Casimir bounds for a Heisenberg magnet on a wheel with six spokes

Site i has spin sᵢ and spin vector Sᵢ (ħ = 1). Enclose the lowest eigenvalue E₀ of
  (a) H = S₁·S₂ + S₁·S₆ + S₁·S₇ + S₂·S₃ + S₂·S₇ + S₃·S₄ + S₃·S₇ + S₄·S₅ + S₄·S₇ + S₅·S₆ + S₅·S₇ + S₆·S₇, with all spins 1/2
  (b) H = S₁·S₂ + S₁·S₆ + S₁·S₇ + S₂·S₃ + S₂·S₇ + S₃·S₄ + S₃·S₇ + S₄·S₅ + S₄·S₇ + S₅·S₆ + S₅·S₇ + S₆·S₇, with spin 3/2 on sites 1, 2, 3, 4, 5 and 6; 1/2 on site 7

Bounds are rounded outwards (lower ones down, upper ones up). Percentages come from the rounded numbers as printed.

(a) Giving each term its own lowest eigenvalue, E₀ ≥ −9. Larger blocks can do better, and the addition of angular momenta solves some of them.

If the spins of two groups of sites add up to p ≥ q, the scalar product of their spin vectors is at least −q(p + 1). Allowing stars (a site with some of its neighbours), write H as the sum of the left sides in
  (1/2)S₁·(S₂ + S₆ + S₇) ≥ −(1/2)·(1/2)·(5/2) = −5/8
  (1/2)S₂·(S₁ + S₃ + S₇) ≥ −5/8
  (1/2)S₃·(S₂ + S₄ + S₇) ≥ −5/8
  (1/2)S₄·(S₃ + S₅ + S₇) ≥ −5/8
  (1/2)S₅·(S₄ + S₆ + S₇) ≥ −5/8
  (1/2)S₆·(S₁ + S₅ + S₇) ≥ −5/8
  (1/2)S₇·(S₁ + S₂ + S₃ + S₄ + S₅ + S₆) ≥ −(1/2)·(1/2)·4 = −1
The shared terms add up: 1/2 + 1/2 = 1 for S₁·S₂, S₁·S₆, S₁·S₇, S₂·S₃, S₂·S₇, S₃·S₄, S₃·S₇, S₄·S₅, S₄·S₇, S₅·S₆, S₅·S₇, S₆·S₇. So E₀ ≥ −19/4 = −4.75.

Over all pairs of a group with total spin S, Σ Sᵢ·Sⱼ = [S(S+1) − Σ sᵢ(sᵢ+1)]/2. Allowing fully connected groups, write H as the sum of the left sides in
  (1/2)S₁·(S₂ + S₆) ≥ −(1/2)·(1/2)·2 = −1/2
  (1/2)S₃·(S₂ + S₄) ≥ −1/2
  (1/2)S₅·(S₄ + S₆) ≥ −1/2
  (1/2)[S₁·S₂ + S₁·S₇ + S₂·S₇] ≥ (1/2)(3/4 − 3·(3/4))/2 = −3/8
  (1/2)[S₁·S₆ + S₁·S₇ + S₆·S₇] ≥ −3/8
  (1/2)[S₂·S₃ + S₂·S₇ + S₃·S₇] ≥ −3/8
  (1/2)[S₃·S₄ + S₃·S₇ + S₄·S₇] ≥ −3/8
  (1/2)[S₄·S₅ + S₄·S₇ + S₅·S₇] ≥ −3/8
  (1/2)[S₅·S₆ + S₅·S₇ + S₆·S₇] ≥ −3/8
Here 1/2 + 1/2 = 1 for S₁·S₂, S₁·S₆, S₂·S₃, S₃·S₄, S₄·S₅, S₅·S₆, S₁·S₇, S₂·S₇, S₆·S₇, S₃·S₇, S₄·S₇, S₅·S₇. So E₀ ≥ −15/4 = −3.75. Allowing bipartite blocks (two groups with every bond between them) gains nothing.

For an upper bound, take −2a + 3b + 4c + 3d, where a = (1,2)(3,4)(5,7), b = (1,6)(2,3)(5,7), c = (1,2)(3,7)(4,5), d = (2,7)(3,6)(4,5) are products of singlets (↑↓ − ↓↑)/√2, with the free spin up. Between two of them, Sᵢ·Sⱼ is −3/4 or 3/4 times the overlap if their bonds link i to j in an odd or even number of steps, and otherwise 0. So
  ⟨a|H|a⟩ = (3/4)(−1 − 1 − 1) = −9/4
  ⟨a|b⟩ = −1/4, ⟨a|H|b⟩ = (−3/16)(−1 − 1 − 1 − 1 − 1) = 15/16
  ⟨a|c⟩ = −1/2, ⟨a|H|c⟩ = (−3/8)(−1 − 1 − 1 − 1 + 1 − 1) = 3/2
  ⟨a|d⟩ = 1/8, ⟨a|H|d⟩ = (3/32)(−1 + 1 + 1 + 1 − 1 − 1 − 1 − 1 + 1 − 1 − 1 + 1) = −3/16
  ⟨b|H|b⟩ = (3/4)(−1 − 1 − 1) = −9/4
  ⟨b|c⟩ = 1/8, ⟨b|H|c⟩ = (3/32)(−1 − 1 − 1 − 1 + 1 − 1 − 1 − 1 + 1 − 1 − 1 + 1) = −9/16
  ⟨b|d⟩ = −1/8, ⟨b|H|d⟩ = (−3/32)(−1 − 1 + 1 − 1 − 1 + 1 + 1 − 1 + 1 + 1 − 1 − 1) = 3/16
  ⟨c|H|c⟩ = (3/4)(−1 − 1 − 1) = −9/4
  ⟨c|d⟩ = −1/4, ⟨c|H|d⟩ = (−3/16)(−1 + 1 + 1 + 1 − 1 − 1 − 1 + 1) = 0
  ⟨d|H|d⟩ = (3/4)(−1 − 1) = −3/2
and ⟨H⟩ = [4·(−9/4) − 12·(15/16) − 16·(3/2) − 12·(−3/16) + 9·(−9/4) + 24·(−9/16) + 18·(3/16) + 16·(−9/4) + 9·(−3/2)]/[4 − 12·(−1/4) − 16·(−1/2) − 12·(1/8) + 9 + 24·(1/8) + 18·(−1/8) + 16 + 24·(−1/4) + 9] = −75/26 ≤ −2.8846.

Hence −3.75 ≤ E₀ ≤ −2.8846, a gap of 30% of the trial energy's depth below the spectrum's mean (at 0). Numerically (uncertified) E₀ ≈ −3.1180, so the lower bound has 73% of the slack.

(b) Term by term, E₀ ≥ −30.

Allowing stars, write H as the sum of the left sides in
  (1/2)S₁·(S₂ + S₆ + S₇) ≥ −(1/2)·(3/2)·(9/2) = −27/8
  (1/2)S₂·(S₁ + S₃ + S₇) ≥ −27/8
  (1/2)S₃·(S₂ + S₄ + S₇) ≥ −27/8
  (1/2)S₄·(S₃ + S₅ + S₇) ≥ −27/8
  (1/2)S₅·(S₄ + S₆ + S₇) ≥ −27/8
  (1/2)S₆·(S₁ + S₅ + S₇) ≥ −27/8
  (1/2)S₇·(S₁ + S₂ + S₃ + S₄ + S₅ + S₆) ≥ −(1/2)·(1/2)·10 = −5/2
Here 1/2 + 1/2 = 1 for S₁·S₂, S₁·S₆, S₁·S₇, S₂·S₃, S₂·S₇, S₃·S₄, S₃·S₇, S₄·S₅, S₄·S₇, S₅·S₆, S₅·S₇, S₆·S₇. So E₀ ≥ −91/4 = −22.75.

Allowing fully connected groups, write H as the sum of the left sides in
  (1/2)S₁·(S₂ + S₆) ≥ −(1/2)·(3/2)·4 = −3
  (1/2)S₃·(S₂ + S₄) ≥ −3
  (1/2)S₅·(S₄ + S₆) ≥ −3
  (1/2)[S₁·S₂ + S₁·S₇ + S₂·S₇] ≥ (1/2)(3/4 − 2·(15/4) − 3/4)/2 = −15/8
  (1/2)[S₁·S₆ + S₁·S₇ + S₆·S₇] ≥ −15/8
  (1/2)[S₂·S₃ + S₂·S₇ + S₃·S₇] ≥ −15/8
  (1/2)[S₃·S₄ + S₃·S₇ + S₄·S₇] ≥ −15/8
  (1/2)[S₄·S₅ + S₄·S₇ + S₅·S₇] ≥ −15/8
  (1/2)[S₅·S₆ + S₅·S₇ + S₆·S₇] ≥ −15/8
Here 1/2 + 1/2 = 1 for S₁·S₂, S₁·S₆, S₂·S₃, S₃·S₄, S₄·S₅, S₅·S₆, S₁·S₇, S₂·S₇, S₆·S₇, S₃·S₇, S₄·S₇, S₅·S₇. So E₀ ≥ −81/4 = −20.25. Allowing bipartite blocks gains nothing.

For an upper bound, take the state with
  S₂ + S₄ + S₆ + S₇ (spin 5) and S₁ + S₃ + S₅ (spin 9/2) coupled to spin 1/2 up, with scalar product −27 and ⟨S₁ᶻ⟩ = ⟨S₃ᶻ⟩ = ⟨S₅ᶻ⟩ = −1/2, ⟨S₂ᶻ⟩ = ⟨S₄ᶻ⟩ = ⟨S₆ᶻ⟩ = 3/5, ⟨S₇ᶻ⟩ = 1/5
In a group of sites at its largest spin p, Sᵢ acts as sᵢ/p times the group's spin, and an inner bond gives sᵢsⱼ. The moments follow from a rule: if spins p and q are coupled to total spin S with Sᶻ = S, the first has the mean z component [S(S+1) + p(p+1) − q(q+1)]/(2S + 2). This gives ⟨H⟩ = −27/10 − 27/10 − 9/10 − 27/10 + 3/4 − 27/10 − 9/10 − 27/10 + 3/4 − 27/10 − 9/10 + 3/4 = −16.65.

Hence −20.25 ≤ E₀ ≤ −16.65, a gap of 22% of the trial energy's depth below the spectrum's mean (at 0). Numerically E₀ ≈ −17.6874, so the lower bound has 71% of the slack.